Weighted cluster bounds for the extended Hubbard model of poly(1,3-cyclobutadienylene vinylene)

An infinite chain of C6H4 units is modelled by one π orbital on each of the sites A, B, C, D, E, F (carbon). Each cell's bonds, with the far end's cell offset in brackets, are of three types:
  α: E–F, with t = 2.6
  β: A–B, A–D, B–C, C–D, with t = 2.4
  γ: C–E, F–A(1), with t = 2.2
Coordination numbers are 3 for A and C, and 2 for B, D, E and F.

  H = Σ_bonds [−t T_ij + V q_i q_j] + Σ_sites (U/2) q_i²,

with T_ij = Σ_σ (c†_iσ c_jσ + h.c.) and q_i = n_i − 1. Here V = 2 and U = 6. Energies are in eV. There is n = 1 electron per site, and e is the ground-state energy per site. How well do clusters of 2 to 8 sites bound e from below?

Bounds are rounded outwards (lower ones down, upper ones up), and levels are rounded down unless marked “about”. Gaps and percentages come from the printed numbers.

Single bonds. Sharing each site's terms equally among its bonds writes H as a sum of two-site operators h.
  α, 1 per cell (1 = E, 2 = F): h = −2.6 T_12 + 2 q_1 q_2 + 1.5(q_1² + q_2²). With N = 0 to 4 electrons the lowest levels are 5, −1.1, 0.5 − 0.1√2729 ≥ −4.7240, −1.1 and 5.
  β, 4 per cell (1 = A, 2 = B): h = −2.4 T_12 + 2 q_1 q_2 + q_1² + 1.5 q_2². The levels are 4.5, 1.25 − 0.05√2329 ≥ −1.1630, −4.5566, 1.25 − 0.05√2329 ≥ −1.1630 and 4.5.
  γ, 2 per cell (1 = C, 2 = E): h = −2.2 T_12 + 2 q_1 q_2 + q_1² + 1.5 q_2². The levels are 4.5, 1.25 − 0.05√1961 ≥ −0.9642, −4.1571, 1.25 − 0.05√1961 ≥ −0.9642 and 4.5.
The minima add, so e ≥ [−4.724 + 4 × (−4.5566) + 2 × (−4.1571)]/6 ≥ −5.2108.

Upper bounds come from trial states. Uncorrelated sites, filled at random so as to minimize just the on-site terms, have energy 0. A Hartree–Fock state in a doubled cell (local spins up to 0.33, hardly any net spin) gives e ≤ −1.9852. Matrix-product states of bond dimension 16, 40 and 100 give e ≤ −2.0757, −2.0832 and −2.0852. A gap is the distance from a lower bound to −2.0852, relative to the energy 2.0852 gained over the uncorrelated sites.

Anderson's clusters. Averaging a ground state over the lattice's symmetries keeps its energy and gives equivalent terms equal means. The equivalent sites are A ~ C, B ~ D and E ~ F. So if a cluster operator h has the same total coefficient, for each type of term, as one cell of H, then 6e = ⟨h⟩, which is at least the lowest level λ of h over all sectors of particle number and Sᶻ. Particle–hole symmetry makes a chemical potential unnecessary. A cluster's means refer to the lowest state of h, or to a mixture if there are several. Several clusters (I, II, …) may share h, and then their λ add. In equal sharing, each of them counts once for every symmetric copy that it has per cell. The table gives the lower bound on e when each total is shared equally, and when the shares are optimized. Sites are named by position, so B1 is site B of cell 1.
row | sites | shape | bonds | largest sector | equal weights | optimized | gap | seconds
(a) | C0 E0 F0; A0 B0 D0 | path; path | 1α 1γ; 2β | 9 | −3.4606 | −3.3010 | 58% | <0.1
(b) | C0 E0 F0; A0 B0 C0 | path; path | 1α 1γ; 2β | 9 | −3.4066 | −3.2330 | 55% | <0.1
(c) | B0 C0 E0 F0 | path | 1α 1β 1γ | 36 | −3.6972 | −3.6902 | 77% | <0.1
(d) | B0 C0 D0 E0 F0 | tree | 1α 2β 1γ | 100 | −2.6844 | −2.6739 | 28% | <0.1
(e) | A0 B0 C0 D0 E0 F0 | 4-ring, two dangling sites | 1α 4β 1γ | 400 | −2.4570 | −2.2324 | 7.1% | 0.3
(f) | E0 F0 A1 B1 C1 D1 E1 | 4-ring, three dangling sites | 1α 4β 2γ | 1225 | −2.4091 | −2.2212 | 6.5% | 1
(g) | E0 F0 A1 B1 C1 D1 E1 F1 | 4-ring, four dangling sites | 2α 4β 2γ | 4900 | −2.2262 | −2.1734 | 4.2% | 3
With equal weights (c) loses to some smaller cluster. Optimized, (f) with 7 sites beats every equal-weight row.

Number the sites as listed, from 1. Row (a) has bonds α 23, γ 12 in I and β 12 13 in II. Its optimized weights round to
  h on I = −2.6 T_23 − 4.4 T_12 + 1.36 q_1² + 5.84 q_2² + 0.16 q_3² + 2 q_2 q_3 + 4 q_1 q_2.
  h on II = −9.6(T_12 + T_13)/2 + 4.64 q_1² + 6(q_2² + q_3²)/2 + 8(q_1 q_2 + q_1 q_3)/2.
With 0, 1, 2, … electrons the lowest levels are about 13.36, −1.14, −8.525, −8.525, −8.525, −1.14, 13.36 on I; 18.64, 1.47, −9.83, −11.281, −9.83, 1.47, 18.64 on II. The proved minima give e ≥ [−8.5252 − 11.2809]/6 ≥ −3.3011. A separate certificate, not shown, has less rounded coefficients, and its own minima over all particle numbers give −3.3010.

Row (d) has bonds α 45, β 12 23, γ 24. Its optimized weights round to
  h = −2.6 T_45 − 9.6(T_12 + T_23)/2 − 4.4 T_24 + 6 q_2² + 6(q_1² + q_3²)/2 + 5.75 q_4² + 0.25 q_5² + 2 q_4 q_5 + 8(q_1 q_2 + q_2 q_3)/2 + 4 q_2 q_4.
The levels are about 32.00, 9.26, −6.23, −11.85, −14.62, −16.043, −14.62, −11.85, −6.23, 9.26, 32.00. The proved minimum gives e ≥ −16.0430/6 ≥ −2.6739.

Row (e) has bonds α 56, β 12 14 23 34, γ 35. Its optimized weights round to
  h = −2.6 T_56 − 3.63(T_12 + T_14)/2 − 5.97(T_23 + T_34)/2 − 4.4 T_35 − 0.45 q_1² + 6.45 q_3² + 6(q_2² + q_4²)/2 + 5.94 q_5² + 0.06 q_6² + 2 q_5 q_6 + 0.03(q_1 q_2 + q_1 q_4)/2 + 7.97(q_2 q_3 + q_3 q_4)/2 + 4 q_3 q_5.
The levels are about 32.00, 10.29, −3.57, −8.52, −11.87, −13.396, −13.394, −13.396, −11.87, −8.52, −3.57, 10.29, 32.00. The proved minimum gives e ≥ −13.3956/6 = −2.2326. A separate certificate with less rounded coefficients gives −2.2324.

Row (g) has bonds α 12 78, β 34 36 45 56, γ 23 57. In its certificate, h is the sum over rows of the coefficient times the average of the operators.
operators | equal share | mean at equal shares (uncertified) | optimized coefficient, rounded
q_i² on E and F, total 6:
  q_1², q_8² | 1/2 | 0.25 | −0.66
  q_2², q_7² | 1/2 | 0.40 | 6.66
The terms that leave no choice add −2.6(T_12 + T_78)/2 − 9.6(T_34 + T_36 + T_45 + T_56)/4 − 4.4(T_23 + T_57)/2 + 6(q_3² + q_5²)/2 + 6(q_4² + q_6²)/2 + 2(q_1 q_2 + q_7 q_8)/2 + 8(q_3 q_4 + q_3 q_6 + q_4 q_5 + q_5 q_6)/4 + 4(q_2 q_3 + q_5 q_7)/2.
The levels are about 32.00, 18.66, 7.11, −0.67, −6.86, −9.96, −11.98, −13.040, −13.040, −13.040, −11.98, −9.96, −6.86, −0.67, 7.11, 18.66, 32.00. The proved minimum gives e ≥ −13.0402/6 ≥ −2.1734. Equal weights let ⟨q_2²⟩ exceed ⟨q_1²⟩ by 0.15, and the optimum brings both to about 0.37.

Reweighting (g) gains 0.0528, or 37% of its gap at equal weights.

The gap 0.0882 of (g) splits among the terms of H by the difference of their uncertified means:
term | coefficient per site | mean in the bound | in the best trial state | part of the gap
T_ij on α bonds | −13/30 | 1.4956 | 1.3968 | 0.0428
T_ij on β bonds | −1.6 | 0.8939 | 0.8963 | −0.0038
T_ij on γ bonds | −11/15 | 1.0674 | 0.9962 | 0.0522
q_i² on A and C | 1 | 0.3694 | 0.3621 | −0.0073
q_i² on B and D | 1 | 0.2548 | 0.2481 | −0.0067
q_i² on E and F | 1 | 0.3715 | 0.3684 | −0.0031
q_i q_j on α bonds | 1/3 | −0.2391 | −0.2134 | 0.0086
q_i q_j on β bonds | 4/3 | −0.1022 | −0.1016 | 0.0008
q_i q_j on γ bonds | 2/3 | −0.1380 | −0.1311 | 0.0046
These approximate parts add up to 0.0881.

Result: −2.1734 ≤ e ≤ −2.0852 eV, a gap of 4.2%. The lower bound comes from row (g), as worked above. The best mean-field energy found, −1.9852, is too high by 0.1000 to 0.1882.